Casimir inequalities for the spin-(½, 1, ½) Heisenberg chain of linked triangles

Each cell n ∈ ℤ has spins aₙ, bₙ and cₙ of lengths ½, 1 and ½ (ħ = 1), and

H = Σₙ [2 (aₙ·bₙ + bₙ·cₙ + aₙ·cₙ) + cₙ·aₙ₊₁].

Bound the ground-state energy per cell, e, in exact rationals by adding angular momenta.

Bounds and percentage ranges are rounded outwards (lower ends down, upper ends up), but a fraction's decimal after ≈ is rounded to the nearest. The gap and percentages come from the printed bounds.

Averaged over n, let x = ⟨aₙ·bₙ + bₙ·cₙ⟩/2, y = ⟨aₙ·cₙ⟩ and z = ⟨cₙ·aₙ₊₁⟩, so that e = 4x + 2y + z. A block here is two groups of spins, with one coupling inside each and one between them. The pairs in a group of total length A add up to [A(A + 1) − Σs(s + 1)]/2, and groups of lengths A ≥ B have a scalar product in [−B(A + 1), AB]. A block's lowest level, averaged over its images under the lattice's symmetries, is a linear inequality on the means, and a linear program combines these.

Single bonds give x ≥ −1, y ≥ −3/4 and z ≥ −3/4, so e ≥ −4 − 3/2 − 3/4 = −25/4 = −6.25.

Blocks of three spins:
- With a₁ + c₁ of length 0 or 1, b₁·(a₁ + c₁) + 2 a₁·c₁ is at least 0 − 3/2 = −3/2 or −2 + 1/2 = −3/2, so x + y ≥ −3/4 (the last optimum had −7/4).
- c₁·(b₁ + a₂) ≥ −½×(3/2 + 1), so x + z ≥ −5/4 (was −7/4).
Then e = x + 2(x + y) + (x + z) ≥ −1 − 3/2 − 5/4 = −15/4 = −3.75. An optimal point is x = −1, y = 1/4, z = −1/4. Such blocks of four, five or six gain nothing in x, y and z alone.

All two-group blocks of up to six among seven consecutive spins (ordered a₁, b₁, c₁, a₂, …), with 12 unknowns, stay at −15/4.

From above, take products of blocks in which two groups at full length are coupled to their least total spin. The projection theorem gives the moments, and a bond between blocks has their product. Periods of 1, 2 and 3 cells were searched.
- Single spins, repeated every two cells: point a₁, c₁, b₂ up and b₁, a₂, c₂ down. Then x = −1/2, y = 1/4 and z = −1/4, so e ≤ −7/4 = −1.75.
- Pairs, repeated every two cells: couple b₁ with a₁ to total spin ½, pointing up, so that ⟨a₁·b₁⟩ = −1, ⟨bᶻ₁⟩ = 2/3 and ⟨aᶻ₁⟩ = −1/6; likewise b₂ with c₂, pointing down; point a₂ up and c₁ down. Then x = (−2×1 − 2×1/3)/4 = −2/3, y = 1/12 and z = (−1/4 − 1/36)/2 = −5/36, so e ≤ −95/36 ≈ −2.6389.
- Up to five spins, repeated every cell: couple a₁ + c₁ (spin 1) with b₁ to a singlet, so that, for example, ⟨a₁·b₁⟩ = −1. Then x = −1, y = 1/4 and z = 0, so e ≤ −7/2 = −3.5.

Numerically, weighted clusters of 11 spins certify e ≥ −3.55277 (0.5 s for the best cluster tried), and a matrix-product state of bond dimension 32 certifies e ≤ −3.55271 (0.5 s). The gap between the rational bounds −15/4 and −7/2 is 0.250, about 7.0% of |e| ≈ 3.55271. By the numerical bounds, the rational lower bound's own error is 78 to 79% of that gap.

The matrix-product state has x = −0.9806, y = 0.2404 and z = −0.1111 (uncertified). Its excess over −15/4 is the sum of each inequality's slack times its multiplier:

inequality | slack | multiplier | product
x ≥ −1 | 0.0194 | 1 | 0.0194
x + y ≥ −3/4 | 0.0098 | 2 | 0.0196
x + z ≥ −5/4 | 0.1583 | 1 | 0.1583

These products, from the rounded means, add up to 0.1973.

With coupling J on the z bonds, e = 4x + 2y + Jz. The inequalities above give:

J | optimal x, y, z | e ≥
0 to 2 | −1, 1/4, −1/4 | −7/2 − (1/4)J
2 to 8 | −1/2, −1/4, −3/4 | −5/2 − (3/4)J